An electron and a repulsive charge in a disc with a magnetic field and a Neumann wall: Temple and Lehmann bounds

In effective atomic units, H = ½(−i∇ + A)² + 1/r acts in the 2D continuum region r < 1, with ∂ψ/∂r = 0 at r = 1. The vector potential A_φ = r describes a uniform field B = 2. States go as e^(imφ). Enclose E, the second level with m = 0. Levels are counted within that sector.

Bounds, including intermediate ones, are rounded outwards (lower ones down, upper ones up). Gaps and percentages come from the printed numbers.

If E < ρ ≤ E₃, the third level, then (H − E)(H − ρ) ≥ 0. That gives Temple's E ≥ ⟨H⟩ − variance/(ρ − ⟨H⟩) whenever ⟨H⟩ < ρ. Here ½(m/r + A_φ)² = ½r². Since 1/r + ½r² ≥ 1.5, and the third level without it is at least 24.6, E₃ ≥ 26.10. Rounding down, take ρ = 26.

Put r = x and write the radial function as f(x). On 0 < x < 1,
  Hf = [−x f″ − f′ + (2 + x³)f]/(2x).
The measure is x dx, and f needs f′(1) = 0. In two dimensions ⟨H²⟩ diverges without the cusp f′(0) = 2f(0), so that is imposed too. The first three basis functions are
  f₁ = 1 + 2x − x²,  Hf₁ = 4 − x + ½x² + x³ − ½x⁴
  f₂ = 3x² − 2x³,  Hf₂ = −6 + 12x − 2x² + (3/2)x⁴ − x⁵
  f₃ = 4x³ − 3x⁴,  Hf₃ = −18x + 28x² − 3x³ + 2x⁵ − (3/2)x⁶
i, j | ⟨fᵢ, fⱼ⟩ | ⟨fᵢ, Hfⱼ⟩ | ⟨Hfᵢ, Hfⱼ⟩
1, 1 | 17/10 | 1961/560 | 36727/5040
1, 2 | 281/420 | 6767/5040 | 263903/110880
2, 2 | 2/7 | 1289/1680 | 20257/5544
1, 3 | 487/840 | 5819/5040 | 112393/55440
2, 3 | 43/168 | 1741/2310 | 2995147/720720
3, 3 | 7/30 | 2459/3080 | 265171/45045

The 2×2 secular equation ε² − 13.3436ε + 23.2099 ≈ 0 has roots 2.0563 and 11.288 (rounded up), so E ≤ 11.288. Lehmann's vector, which maximizes the Temple bound, is near
  f = 13f₁ − 33f₂ = 13 + 26x − 112x² + 66x³,
  Hf = 250 − 409x + (145/2)x² + 13x³ − 56x⁴ + 33x⁵,
with ⟨H⟩ = 231293/20496 ≈ 11.2848 and variance 2.509. Subtracting 2.509/14.72 ≈ 0.1704 gives E ≥ 11.114.
The 3×3 secular equation ε³ − 43.1152ε² + 420.292ε − 690.557 ≈ 0 has roots 2.0560, 11.279 and 29.782 (rounded up), so E ≤ 11.279. Lehmann's vector is near
  f = 9f₁ − 22f₂ − f₃ = 9 + 18x − 75x² + 40x³ + 3x⁴,
  Hf = 168 − 255x + (41/2)x² + 12x³ − (75/2)x⁴ + 20x⁵ + (3/2)x⁶,
with ⟨H⟩ ≈ 11.2775 and variance 2.417. Subtracting 2.417/14.72 ≈ 0.1642 gives E ≥ 11.113.

More polynomials close the gap, which is given relative to Δ = E₃ − E ≈ 18.0:
functions | Ritz upper | Temple with Ritz's vector | Lehmann lower | gap/Δ | seconds
2 | 11.29 | 11.11 | 11.11 | 0.010 | 0.003
3 | 11.28 | 11.11 | 11.11 | 0.0094 | 0.004
4 | 11.23379 | 11.23285 | 11.23302 | 4.3e-5 | 0.005
5 | 11.23376 | 11.23295 | 11.23309 | 3.7e-5 | 0.007
7 | 11.23368383 | 11.23368288 | 11.23368308 | 4.2e-8 | 0.01

The lower bound that each floor gives, with three functions (the last is min Hψ/ψ for a polynomial with two nodes):
floor | ρ | Lehmann
potential's minimum | 26.1 | 11.119
local energy | 29.2 | 11.148
At ρ = 26, raising the lower bound from 11.11 to 11.23368308 closes 73% of the 3-function gap.

Local-energy bounds on the same level as the outer wall moves:
outer wall's r | lower | upper
0.7 | 20.525 | 20.526
0.9 | 13.373 | 13.374
1 | 11.233 | 11.234
1.3 | 7.420 | 7.421